Lower bounds from smaller clusters, for charges (−2, +4, −1, −1) of masses (10, 3, 3, 1)

Four point charges move in continuous three-dimensional space, with H = Σ pᵢ²/2mᵢ + Σᵢ<ⱼ qᵢqⱼ/rᵢⱼ and ħ = 1. Particles 1 to 4 have charges −2, +4, −1, −1 and masses 10, 3, 3, 1. E is the bottom of the spectrum, at zero total momentum. Labels such as 12 name groups of particles. Bound E by splitting H.

Bounds are rounded outwards (lower ones down, upper ones up). Gaps, and percentages of them, come from the printed numbers.

If H is split into pieces, E is at least the sum of their ground energies. An attraction −g/r with kinetic energy νk²/2, where the momentum k is conjugate to the separation, has the ground energy −g²/(2ν). An isolated pair has ν = 1/mᵢ + 1/mⱼ:
attracting pairs | g | ν | energy alone
12 | 8 | 13/30 | −73.85
23 | 4 | 2/3 | −12
24 | 4 | 4/3 | −6

Drop the repulsions (13, 14, 34) and divide each particle's kinetic energy equally among its attractions. Rounded down, the pairs get ν₁₂ = 0.2111; ν₂₃ = 4/9; ν₂₄ = 10/9, so E ≥ −½[64/0.2111 + 16/(4/9) + 16/(10/9)] ≥ −176.79. Better, particle 2 gives all to 12. Then ν₁₂ = 13/30; ν₂₃ = 1/3; ν₂₄ = 1, and E ≥ −½[64/(13/30) + 16/(1/3) + 16/1] ≥ −105.85.

At zero total momentum p₁ can be eliminated, and any combination Σcₙpₙ with cⱼ − cᵢ = 1 (and c₁ = 0) is conjugate to the separation of i and j. A semidefinite program picks
k₁₂ = p₂ + 0.358p₃ + 0.311p₄, ν₁₂ = 0.425
k₂₃ = −0.121p₂ + 0.879p₃ + 0.085p₄, ν₂₃ = 0.489
k₂₄ = −0.025p₂ + 0.015p₃ + 0.975p₄, ν₂₄ = 1.11
To three decimals, Σνk² is 0.433p₂² + 0.433p₃² + 1.1p₄² + 0.199p₂·p₃ + 0.2p₂·p₄ + 0.2p₃·p₄, and twice the kinetic energy is 0.433p₂² + 0.433p₃² + 1.1p₄² + 0.2p₂·p₃ + 0.2p₂·p₄ + 0.2p₃·p₄. Unrounded, the latter minus the former is positive semidefinite. So E ≥ −½[64/0.425 + 16/0.489 + 16/1.11] ≥ −98.87.

A triple can also keep part of a repulsion. Each takes a positive part of the kinetic form, which fixes its three ν (rounded here, with their shares of the isolated values; the rest of each is spent in triples that lack that pair). Its energy is at least inf (hφ)/φ for its Hamiltonian h and any φ > 0 (Barta). Here log φ is a polynomial of 255 terms in compactified distances, and Bernstein expansions verify the infimum. With optimized shares:
123: potential −7.44/r₁₂ − 3.36/r₂₃ + 2/r₁₃, with ν₁₂ = 0.4035 (93%), ν₂₃ = 0.5282 (79%), ν₁₃ = 0.3098 (71%). Its pair 12 alone would have −68.59, and the triple is above −71.793.
124: potential −0.56/r₁₂ − 2.56/r₂₄ + 2/r₁₄, with ν₁₂ = 0.02960 (6.8%), ν₂₄ = 0.58441 (44%), ν₁₄ = 0.51575 (47%). Its pair 24 alone would have −5.607, and the triple is above −5.798.
234: potential −0.64/r₂₃ − 1.44/r₂₄ + 1/r₃₄, with ν₂₃ = 0.1281 (19%), ν₂₄ = 0.5566 (42%), ν₃₄ = 0.4981 (37%). Its pair 24 alone would have −1.863, and the triple is above −1.878.
So E ≥ −71.793 − 5.798 − 1.878 ≥ −79.47.

From above, 200 correlated Gaussians give E ≤ −79.03, in ball arithmetic. Relative to that energy:
pieces | E ≥ | gap | seconds
pairs, equal shares | −176.79 | 124% | –
pairs, tuned shares | −105.85 | 34% | –
pairs, mixed momenta | −98.87 | 25% | 0.02
triples | −79.47 | 0.56% | 72
Thus −79.47 ≤ E ≤ −79.03, from the row for triples. Triples close 98% of the gap that pairs leave.

The rest is uncertified. The triples' own trial energies add up to −79.12, so up to about 80% of their gap comes from bounding them, and the rest from the splitting. With the repulsions dropped, the best triples would give about −97.9. In the Gaussian state the repulsion is 8.60 (13), 2.18 (14) and 0.990 (34), or 59% of the pairs' gap of 19.84. Each triple's mean in that state exceeds its bound. The last column is the loss, relative to |E|, of the best splitting without that triple and its copies.
triple | mean | excess, over all copies | loss without it
123 | −71.646 | 0.147 | 16%
124 | −5.577 | 0.221 | 5.5%
234 | −1.808 | 0.070 | 1.6%

The relaxations' optimal ⟨1/r⟩, beside the Gaussian state's:
pairs | coupling | pairs' optimum | triples' optimum | Gaussians
12 | −8 | 18.8 | 18 | 18.5
13 | +2 | dropped | 4.3 | 4.30
14 | +2 | dropped | 1.2 | 1.09
23 | −4 | 8.18 | 4.4 | 4.44
24 | −4 | 3.60 | 1.2 | 1.10
34 | +1 | dropped | 1.0 | 0.990